Bounds on ground-state correlations in the Kondo–Heisenberg model on the stub chain at n = 1/3

Spin-½ electrons move on an infinite one-dimensional lattice with sites A, B and C in each cell. Each site i also has a localized spin ½, labelled i′. Each cell's bonds, with the far end's cell offset in brackets, are of two types:
  α (backbone): A–B, B–A(1)
  β (stubs): A–C
Coordination numbers are 3 for A, 2 for B, and 1 for C.

  H = Σ_bonds [−t T_ij + J′ S_i′·S_j′] + Σ_sites J_K S_i·S_i′,

with T_ij = Σ_σ (c†_iσ c_jσ + h.c.), n_i = n_i↑ + n_i↓ and S_i the spin at i. Here t = 1, J′ = 0.5 and J_K = 3. There are n = 1/3 electrons per site, or 1 per cell, and e is the ground-state energy per site. What can be proved about ⟨S(A0)·S(A0′)⟩ and ⟨d(C0)⟩, with d_i = n_i↑ n_i↓, and about other local means, in any ground state averaged over the translations and point symmetries of H? Sites are named by position, so B1 is site B of cell 1.

Bounds and proved ranges are rounded outwards (lower ends down, upper ends up). Percentages and ratios come from the printed numbers.

Averaging also over spin rotations changes none of the means bounded here. The state's expectation values (moments) have the given density, and obey four more kinds of constraint. Minimizing and maximizing a mean over all symmetric moments that do so is a semidefinite program, whose dual certifies the range.

Positivity: ⟨O†O⟩ ≥ 0 for every O on one bond, and for all linear combinations of the following. Operators are taken from windows: those of radius 0 and 1, counted in bonds, around the sites A0 B0 C0 hold 3 and 5 sites. The largest supplies c_i; {b_i, S_i′ c_i}. That of radius 0 supplies S_i; {n_i, n_i², S_i S_i′}; c_i c_i; c†_i c_j; c_i c_j; ñ_i c_j; S_i c_j; c†_i c_j c_j; S_i S_j; c†_i c_j c_k; S_i c_l; ñ_i c_l; S_i b_j; ñ_i ñ_j c_k. Here a pair i, j is a bond; a triple i, j, k is any three connected sites; l is two bonds from i; ñ_i = n_i − 1; b_iσ = (2n_i,−σ − 1)c_iσ. Adjoints and all spin components are included, and an index may be primed. These involve 673 moments and give e ≥ −1.2659.

Energy: a ground state lies below every trial state. Uncorrelated sites, filled at random so as to minimize just the on-site terms, have energy −0.75. A Fermi sea among frozen local spins (a net spin of 0.17 per site) gives e ≤ −0.8574. Matrix-product states of bond dimension 16, 40 and 100 give e ≤ −1.1678, −1.1738 and −1.1740. So the moments' energy is held below −1.1740.

Stationarity: ⟨[H, O]⟩ = 0 for every number-conserving O. A search among O of low degree gave 31 independent equations with no new moments, raising the bound to −1.2645. Examples follow. We write S_ij = ½ c†_i σ c_j + h.c. (σ being the Pauli matrices).
O = Σ_σ c†_iσ c_jσ − h.c., with i = B1, j = A1, gives after merging equivalent terms
  −2⟨n(A1)⟩ + 2⟨n(B1)⟩ + ⟨T(B1,C1)⟩ − ⟨T(A1,A2)⟩ + ⟨T(B0,B1)⟩ − 3⟨S(A1′)·S(A1,B1)⟩ + 3⟨S(B1′)·S(A1,B1)⟩ = 0.
From the best trial state's unrounded means these terms are about −0.68218, 1.24466, 0.19564, −0.17167, 0.08204, 0.39591 and −1.06437, with sum 0.00003. Without stationarity, the moments found at the lowest and highest ⟨S(A0)·S(A0′)⟩ make it −0.54 and −0.61.
O = Σ_σ c†_iσ c_jσ − h.c., with i = C0, j = A0, gives after merging equivalent terms
  −2⟨n(A0)⟩ + 2⟨n(C0)⟩ + 2⟨T(B0,C0)⟩ − 3⟨S(A0′)·S(A0,C0)⟩ + 3⟨S(C0′)·S(A0,C0)⟩ = 0.
From the best trial state's unrounded means these terms are about −0.68, 0.07, 0.39, 0.14 and 0.08, which cancel to two decimals. Without stationarity, the moments found at the lowest and highest ⟨S(A0)·S(A0′)⟩ make it −0.49 and −0.57.

Stability: the state is a ground state of H − μN for some chemical potential μ, so ⟨O†[H − μN, O]⟩ ≥ 0. This is imposed for linear combinations of one-site operators from the window of radius 0. Since μ is unknown, they have to conserve N. For Hermitian O it is the sum rule ⟨[O, [H, O]]⟩ ≥ 0, and with X_ij = Σ_σ (c†_iσ c_jσ + h.c.) n_i,−σ:
  O = n(A0) gives 2⟨T(A0,B0)⟩ + ⟨T(A0,C0)⟩ ≥ 0;
  O = d(A0) gives 2⟨X(A0,B0)⟩ + ⟨X(A0,C0)⟩ ≥ 0;
  O = Sᶻ(A0) gives −2⟨S(A0)·S(A0′)⟩ + 0.5⟨T(A0,B0)⟩ + 0.25⟨T(A0,C0)⟩ ≥ 0.

The table has the proved ranges as constraints are added, and then as some are weakened again.
constraints | ⟨S(A0)·S(A0′)⟩ | ⟨d(C0)⟩ | seconds
single bonds and energy | −0.664 to 0.127 | 0.0000 to 0.1153 | 0.1
positivity and energy | −0.554 to 0.070 | 0.0000 to 0.0652 | 2
+ stationarity | −0.518 to 0.052 | 0.0000 to 0.0495 | 2
+ stability | −0.518 to 0.052 | 0.0000 to 0.0495 | 2
all four, with the mean-field ceiling −0.8574 | −0.577 to 0.069 | 0.0000 to 0.1994 | 2
no energy ceiling | −0.577 to 0.069 | 0.0000 to 0.3375 | 2
no energy ceiling and no stability | −0.599 to 0.197 | 0.0000 to 0.3996 | 2
For ⟨S(A0)·S(A0′)⟩, stationarity narrows the range by 8.7%. With no ceiling it is 1.1 times as wide, and there stability cuts 19% of the range. For ⟨d(C0)⟩, stationarity narrows the range by 24%. With no ceiling it is 6.8 times as wide, and there stability cuts 16% of the range.

With all constraints, the proved ranges are these, beside uncertified values.
mean | bonds apart | proved range | best trial state | mean field
⟨n(A0)⟩ | 0 | 0.151 to 0.727 | 0.341 | 0.507
⟨n(B0)⟩ | 0 | 0.019 to 0.774 | 0.622 | 0.372
⟨n(C0)⟩ | 0 | 0.012 to 0.730 | 0.037 | 0.121
⟨d(C0)⟩ | 0 | 0.0000 to 0.0495 | 0.0003 | 0.0026
⟨d(A0)⟩ | 0 | 0.000 to 0.078 | 0.010 | 0.049
⟨d(B0)⟩ | 0 | 0.000 to 0.071 | 0.005 | 0.031
⟨T(A0,C0)⟩ | 1 | 0.069 to 0.817 | 0.184 | 0.464
⟨T(A0,B0)⟩ | 1 | 0.071 to 0.829 | 0.576 | 0.731
⟨S(A0)·S(A0′)⟩ | 0 | −0.518 to 0.052 | −0.164 | −0.052
⟨S(B0)·S(B0′)⟩ | 0 | −0.573 to 0.037 | −0.449 | −0.032
⟨S(C0)·S(C0′)⟩ | 0 | −0.545 to 0.013 | −0.007 | −0.011
⟨S(A0′)·S(B0′)⟩ | 1 | −0.737 to 0.161 | −0.011 | −0.241
⟨S(A0′)·S(C0′)⟩ | 1 | −0.724 to 0.208 | −0.633 | −0.240
⟨S(A0)·S(B0)⟩ | 1 | −0.108 to 0.031 | −0.012 | −0.054
⟨S(A0)·S(C0)⟩ | 1 | −0.052 to 0.018 | −0.003 | −0.018
⟨n(A0) n(B0)⟩ | 1 | 0.000 to 0.326 | 0.112 | 0.116

The sign of the spin correlation is left open for ⟨S(A0)·S(A0′)⟩, ⟨S(B0)·S(B0′)⟩, ⟨S(C0)·S(C0′)⟩, ⟨S(A0′)·S(B0′)⟩, ⟨S(A0′)·S(C0′)⟩, ⟨S(A0)·S(B0)⟩ and ⟨S(A0)·S(C0)⟩. The ranges exclude none of the mean-field values. The energy itself is known to 21% of the 0.4240 gained over the uncorrelated sites: −1.2645 ≤ e ≤ −1.1740.